A one-dimensional mixture of three Bose gases with contact repulsion

Spinless particles fill an infinite line, with ħ = 1, total density 1 and pair potentials λc δ(x − x′). We bound the ground-state energy per particle, E, at λ = 0.05, 0.2, 1 and 5.

Species | Density | Mass | c with A | c with B | c with C
A (boson) | 0.6 | 1 | 6 | 5 | 1
B (boson) | 0.1 | 4 | 5 | 8 | 2
C (boson) | 0.3 | 1 | 1 | 2 | 2

Bounds on E and e(γ) are rounded outwards (lower ones down, upper ones up). Gaps come from the printed numbers.

A Lieb–Liniger gas of density n, inverse mass μ and coupling g has the energy density μn³e(γ)/2, with γ = g/(μn). Here e rises from γ at weak coupling to π²/3, and is enclosed from its integral equation, at the unrounded γ. The lowest state of any symmetry is bosonic, so this is a lower bound for any set of species that share μ and g. Split H into such pieces, where the μ's of those that hold a species add to at most its 1/mass, and the g's of those that hold a pair to at most its λc. The pieces' energies add to a lower bound.

λ | Piece | n | μ | g | γ | e(γ) ≥ | Energy
0.05 | ABC | 1 | 0.11 | 0.05 | 0.455 | 0.3377 | 0.01857
0.05 | AB | 0.7 | 0.138 | 0.097 | 1.00 | 0.6411 | 0.01517
0.05 | A | 0.6 | 0.752 | 0.153 | 0.339 | 0.2626 | 0.02133
0.05 | B | 0.1 | 0.002 | 0.253 | 1270 | 3.279 | 3×10⁻⁶
0.05 | C | 0.3 | 0.89 | 0.05 | 0.187 | 0.1551 | 0.00186
So E ≥ 0.0569. Unused coupling: AB 0.103, BC 0.05.
0.2 | ABC | 1 | 0.17 | 0.2 | 1.18 | 0.7226 | 0.06142
0.2 | AB | 0.7 | 0.0791 | 0.16 | 2.89 | 1.322 | 0.01793
0.2 | A | 0.6 | 0.7509 | 0.84 | 1.86 | 1.002 | 0.08126
0.2 | B | 0.1 | 0.0009 | 1.24 | 13800 | 3.288 | 1×10⁻⁶
0.2 | C | 0.3 | 0.83 | 0.2 | 0.803 | 0.5388 | 0.00604
So E ≥ 0.1666. Unused coupling: AB 0.64, BC 0.2.
1 | ABC | 1 | 0.25 | 0.94 | 3.76 | 1.533 | 0.1916
1 | AC | 0.9 | 0.024 | 0.06 | 2.78 | 1.292 | 0.0113
1 | A | 0.6 | 0.726 | 5 | 11.5 | 2.405 | 0.1886
1 | C | 0.3 | 0.726 | 1 | 4.59 | 1.698 | 0.0166
So E ≥ 0.408. Unused coupling: AB 4.06, BB 7.06, BC 1.06.
5 | ABC | 1 | 0.25 | 1.7 | 6.80 | 2.019 | 0.252
5 | AC | 0.9 | 0.64 | 3.26 | 5.66 | 1.870 | 0.436
5 | A | 0.6 | 0.11 | 25.04 | 379 | 3.255 | 0.039
5 | C | 0.3 | 0.11 | 5.04 | 153 | 3.205 | 0.005
So E ≥ 0.73. Unused coupling: AB 23.3, AC 0.04, BB 38.3, BC 8.3.

From above, a group of species shares one Lieb–Liniger wavefunction, with μ averaged over its particles and g over its pairs. Groups that overlap are independent, and add the mean field λc n n′ for each two of their species. Separate domains divide the line; n is then the density inside one, and its energy is weighted by its share.

λ | Group | Domain (share) | n | μ | g | γ | e(γ) ≤ | Energy
0.05 | AB | 1 (1) | 0.7 | 25/28 | 71/245 | 0.464 | 0.3435 | 0.05260
0.05 | C | 1 (1) | 0.3 | 1 | 0.1 | 0.333 | 0.2589 | 0.00350
Mean field adds 0.01200, so E ≤ 0.0681.
0.2 | A | 1 (0.88) | 15/22 | 1 | 1.2 | 1.76 | 0.9639 | 0.13443
0.2 | C | 1 (0.88) | 15/44 | 1 | 0.4 | 1.17 | 0.7213 | 0.01257
0.2 | B | 2 (0.12) | 5/6 | 0.25 | 1.6 | 7.68 | 2.115 | 0.01836
Mean field adds 0.04091, so E ≤ 0.2063.
1 | A | 1 (0.91) | 60/91 | 1 | 6 | 9.10 | 2.244 | 0.2927
1 | C | 1 (0.91) | 30/91 | 1 | 2 | 6.07 | 1.928 | 0.0314
1 | B | 2 (0.09) | 10/9 | 0.25 | 8 | 28.8 | 2.879 | 0.0444
Mean field adds 0.1978, so E ≤ 0.567.
5 | AC | 1 (0.93) | 30/31 | 1 | 50/3 | 17.2 | 2.649 | 1.116
5 | B | 2 (0.07) | 10/7 | 0.25 | 40 | 112 | 3.176 | 0.081
So E ≤ 1.20.

Method | λ = 0.05 | λ = 0.2 | λ = 1 | λ = 5
E ≥, pieces of one species (0.02 s per λ) | 0.0433 | 0.1245 | 0.277 | 0.36
E ≥, pieces of up to two species (0.06 s) | 0.0568 | 0.1658 | 0.404 | 0.71
E ≥, pieces of up to three species (0.06 s) | 0.0569 | 0.1666 | 0.408 | 0.73
E ≤, all independent | 0.0704 | 0.2326 | 0.818 | 3.07
E ≤, one group | 0.0725 | 0.2377 | 0.712 | 1.25
E ≤, all apart | 0.0906 | 0.2770 | 0.739 | 1.22
E ≤, best grouping | 0.0681 | 0.2063 | 0.567 | 1.20
best gap/upper bound | 16% | 19% | 28% | 39%